Local-energy lower bounds in the triplet M = 0⁻ sector of charges −1, −1, +5/4 with masses 1, 1, ∞ in a plane

Particles 1, 2 and 3 have charges −1, −1, +5/4 and masses 1, 1, ∞, and move in a continuous plane, with 1/r potentials. The first two are identical, with spin ½. With ħ = 1,
H = p₁²/2 + p₂²/2 − 1.25/r₁ − 1.25/r₂ + 1/r₁₂,
where r₁ and r₂ are measured from particle 3.
The triplet M = 0⁻ sector has angular momentum 0, odd parity under reflection and antisymmetry in the positions of 1 and 2. It has no s orbitals, so its continuum starts at E∞ = −0.34722222…, the 2p energy of the pair (1, 3). Bound the bottom E₁ of its spectrum from below without knowing any higher level, with gaps relative to the binding energy B = E∞ − E₁.

Bounds and the final range are rounded outwards (lower ends down, upper ends up). Gaps come from the printed numbers.

Barta's inequality. Every function of the sector is A times a function of r₁, r₂, r₁₂, with A = x₁y₂ − y₁x₂. Take φ = N exp(−S) with N = A, which needn't be normalizable. Writing ψ = φf gives ⟨H⟩ = ∫ |φ|² Σᵢ|∇ᵢf|²/(2mᵢ) + ⟨Hφ/φ⟩, so E₁ is at least the infimum of the local energy Hφ/φ = V + Σᵢ(ΔᵢS − |∇ᵢS|² + 2∇ᵢS·∇ᵢN/N)/(2mᵢ), as the kinetic energy annihilates N. The poles of the potential V cancel if S's slope in each distance is exactly that pair's reduced mass times its attraction, divided by ½ (in a plane) plus the order of N's zero where that pair meets, here 1 × 1.25/1.5 and −0.5 × 1/1.5. That gives S₀ = (5/6)r₁ + (5/6)r₂ − (1/3)r₁₂ and, with θᵢ the angle at particle i,
Hφ/φ = −29/36 + (5/18) cos θ₁ + (5/18) cos θ₂.
This is least on a straight line, since a stationary triangle would need all three cosines' coefficients to share a strict sign. With particle 1, 2 or 3 in the middle it is −29/36, −29/36 or −0.25, so E₁ ≥ −29/36. Dropping the repulsion gives −25/36, which is better. From above, 154 Hylleraas terms give E₁ ≤ −0.404756, which sets the scale B ≈ 0.05753.

Cubic corrections. Take S = S₀ + P/(ℓ² + r₁² + r₂²) with ℓ = 4, where the cubic P leaves those slopes unchanged wherever two particles meet. Hφ/φ is concave in P, so the best P solves a convex problem. Its terms were dropped one at a time, always the one least missed on a sample of triangles. The table admits them in the reverse order, and gives the best bound so far:
term added | E₁ ≥ | gap/B
(r₁ + r₂)(r₁r₂ − r₁₂²) | −29/36 | 7.0
r₁₂² | −0.683 | 4.8
(r₁³ + r₂³) | −0.57 | 2.9
r₁₂³ | −0.567 | 2.8
[r₁r₂(r₁ + r₂ − r₁₂) + r₁₂(r₁² + r₂²)/2] | −0.509 | 1.8
(r₁² + r₂²) | −0.4877 | 1.4
With all the terms, ℓ = 0.7 gives −0.525, ℓ = 2 gives −0.5033, ℓ = 9 gives −0.515 and ℓ = 20 gives −0.6.

Certificates. Clearing denominators turns Hφ/φ − E into a polynomial of degree 11, and its Bernstein coefficients are checked to be nonnegative on boxes of size and shape that cover all triangles, however large. With P's coefficients rounded, which can cost a little,
P = 0.5r₁₂² − 0.16(r₁ + r₂)(r₁r₂ − r₁₂²) proves E₁ ≥ −0.696;
P = 0.69r₁₂² − 0.24(r₁³ + r₂³) − 0.078(r₁ + r₂)(r₁r₂ − r₁₂²) proves E₁ ≥ −0.573;
P = 0.915(r₁² + r₂²) + 0.311r₁₂² − 0.465(r₁³ + r₂³) − 0.157r₁₂³ − 0.274(r₁ + r₂)(r₁r₂ − r₁₂²) + 0.298[r₁r₂(r₁ + r₂ − r₁₂) + r₁₂(r₁² + r₂²)/2] proves E₁ ≥ −0.4889. On a few triangles, the local energy of S₀ compares as follows with that for the last P, whose three parts use the unrounded slopes:
r₁, r₂, r₁₂ | Hφ/φ for S₀ | S's three slopes | V | terms linear in S | quadratic term | Hφ/φ
1, 2, 1 | −0.806 | 0.855, 0.760, −0.241 | −0.875 | 1.122 | −0.735 | −0.488
1, 2, 2 | −0.493 | 0.868, 0.791, −0.200 | −1.375 | 1.562 | −0.548 | −0.361
1, 5, 6 | −0.250 | 0.909, 0.538, −0.122 | −1.333 | 1.457 | −0.397 | −0.273
2, 10, 10 | −0.506 | 0.894, 0.356, −0.0465 | −0.650 | 0.701 | −0.445 | −0.394
3, 4, 5 | −0.417 | 0.746, 0.598, −0.0732 | −0.529 | 0.461 | −0.394 | −0.462
4, 5, 1 | −0.806 | 0.704, 0.549, −0.242 | 0.4375 | −0.2923 | −0.4940 | −0.3488

What holds the cubic bound down at ℓ = 4. The dual optimum (uncertified) is a distribution over the triangles where Hφ/φ is least, here with r₁ ≤ r₂. Each row merges nearby triangles and shows the heaviest:
weight | r₁, r₂, r₁₂
63% | 3.19, 3.19, 5.35
12% | 0.96, 2.02, 1.06 (flat)
12% | infinitely large, as 1.00 : 1.00 : ≈ 0 (flat)
7% | infinitely large, as ≈ 0 : 1.00 : 1.00 (flat)
6% | ≈ 0, 3.04, 3.04 (flat)
< 1% | all others

Higher degrees. Take S = S₀ + P/(ℓ² + r₁² + r₂²)ⁿ, with P of degree 2n + 1 and ℓ from a coarse scan:
n | coefficients | ℓ | E₁ ≥ | gap/B | seconds
1 | 6 | 4 | −0.4877 | 1.4 | 0.5
2 | 23 | 4 | −0.4203 | 0.27 | 2
3 | 55 | 3 | −0.40813 | 0.059 | 10
4 | 106 | 4 | −0.405237 | 0.0084 | 50
So −0.405237 ≤ E₁ ≤ −0.404756. The binding energy lies between 0.057533 and 0.058015.